Delsarte–Yudin bounds for 60 axes on ℝP⁷ with the long-range repulsion −r

N = 60 undirected axes in ℝ⁸ act as classical particles. Two at an angle θ have the distance r = sin θ. The energy E sums −r over all 1770 pairs, and E₀ is its minimum.

Bounds are rounded outwards (lower ones down, upper ones up). Gaps come from the printed bounds, and shares of the gap are rounded so that they add up.

With t = cos²θ, a pair has f(t) = −(1 − t)^(1/2). The zonal polynomials of ℝP⁷ are P₁ = (8t − 1)/7, P₂ = (40t² − 20t + 1)/21, P₃ = (896t³ − 840t² + 180t − 5)/231, P₄ = (3840t⁴ − 5376t³ + 2240t² − 280t + 5)/429, … By the addition theorem, each structure factor S_k = 1 + (1/30) Σ_pairs P_k(t) is a sum of squares. For h = Σ c_k P_k,
E = 1800 c₀ − 30 h(1) + Σ_pairs (f − h) + 30 Σ_(k≥1) c_k S_k,
so E₀ ≥ 1800 c₀ − 30 h(1) if h ≤ f and c₁, c₂, … ≥ 0.

Where should h touch f? The uniform moments are ⟨t^j⟩ = 1/8, 3/80, 1/64, … If S₁ to S_m vanished, a particle's 59 partners would have Σ t^j = 60⟨t^j⟩ − 1 = 13/2, 5/4, −1/16, … up to j = m. Rule m, the Gauss or Radau quadrature for these sums, puts w partners at each root t of a polynomial. As f's derivatives are nonnegative, its Hermite interpolant there is an h ≤ f. Each has c_k ≥ 0, and proves E₀ ≥ 30 Σ w f. The last column is the rule's own 1 + Σ w P_(m+1)(t), which no real configuration can make negative. All entries are calculated from the unrounded t and w.
m | polynomial | t (w) | f(t) | lower bound | S_(m+1)
1 | 118t − 13 | 0.110 (59) | −0.9433 | −1669.66 | −1.0
2 | t(26t − 5) | 0 (25.2), 5/26 (33.8) | −1.000, −0.8987 | −1667.2991 | 1.2
At m = 3, 16t² + 6t − 1 has a root outside (0, 1). Rule 2 has S₄ = 1.4, S₅ = 0.54, S₆ = 1.3, S₇ = 0.89, S₈ = 0.99, and nothing negative up to k = 14, so by duality those degrees add nothing.

For an explicit h of degree 2, round the nodes to 0, 0.2, 0.2 (doubled where h is tangent). Calculated unrounded and shown to 7 decimals, f's divided differences are
order 0: −1, −0.8944272, −0.8944272
order 1: 0.527864, 0.559017
order 2: 0.1557647
h = −1 + 0.527864t + 0.1557647t(t − 0.2)
= −1 + 0.4967111t + 0.1557647t²
= −0.9320699 + 0.5027693 P₁ + 0.0817765 P₂.
Here f − h = t(t − 0.2)² f⁽³⁾(ξ)/6 ≥ 0, h(1) = −0.347524 and E₀ ≥ −1667.301.

The best of 1000 numerical descents has, numerically, 60 inequivalent sites, with t from 0 to 0.310. Its verified energy gives −1667.2991 ≤ E₀ ≤ −1667.2250. Random positions average −1648.37, so the correlation energy (the amount that the upper bound saves) is 18.86. Relative to the correlation energy, the gap is 13% at degree 1 and 0.39% at 2.

Of the remaining gap of 0.0741, Σ (f − h) supplies 94.9% (all shares are uncertified, and from unrounded values). Here the trial's pairs are assigned to the relaxed optimum's nearest shell in t:
r | partners, relaxed | partners, trial | share of gap
0.899 | 33.8 | 29.8 | 50.1%
1.000 | 25.2 | 29.2 | 44.8%
The S_k supply 5.1%. Forbidding P_k at degree 2 adds the last column to the relative gap. A 0 means zero within the solvers' tolerance.
k | c_k | relaxed S_k | trial S_k | share of gap | loss
1 | 0.502 | 0 | 2.1×10⁻⁶ | under 0.1% | 545%
2 | 0.0810 | 0 | 0.0016 | 5.1% | 12%

No slack term can exceed the gap, so a ground state has every r ≥ 0.39 (by interval bounds on the last f − h; the trial's least is 0.831) and S₁ ≤ 0.0741/(30c₁) ≤ 0.0050.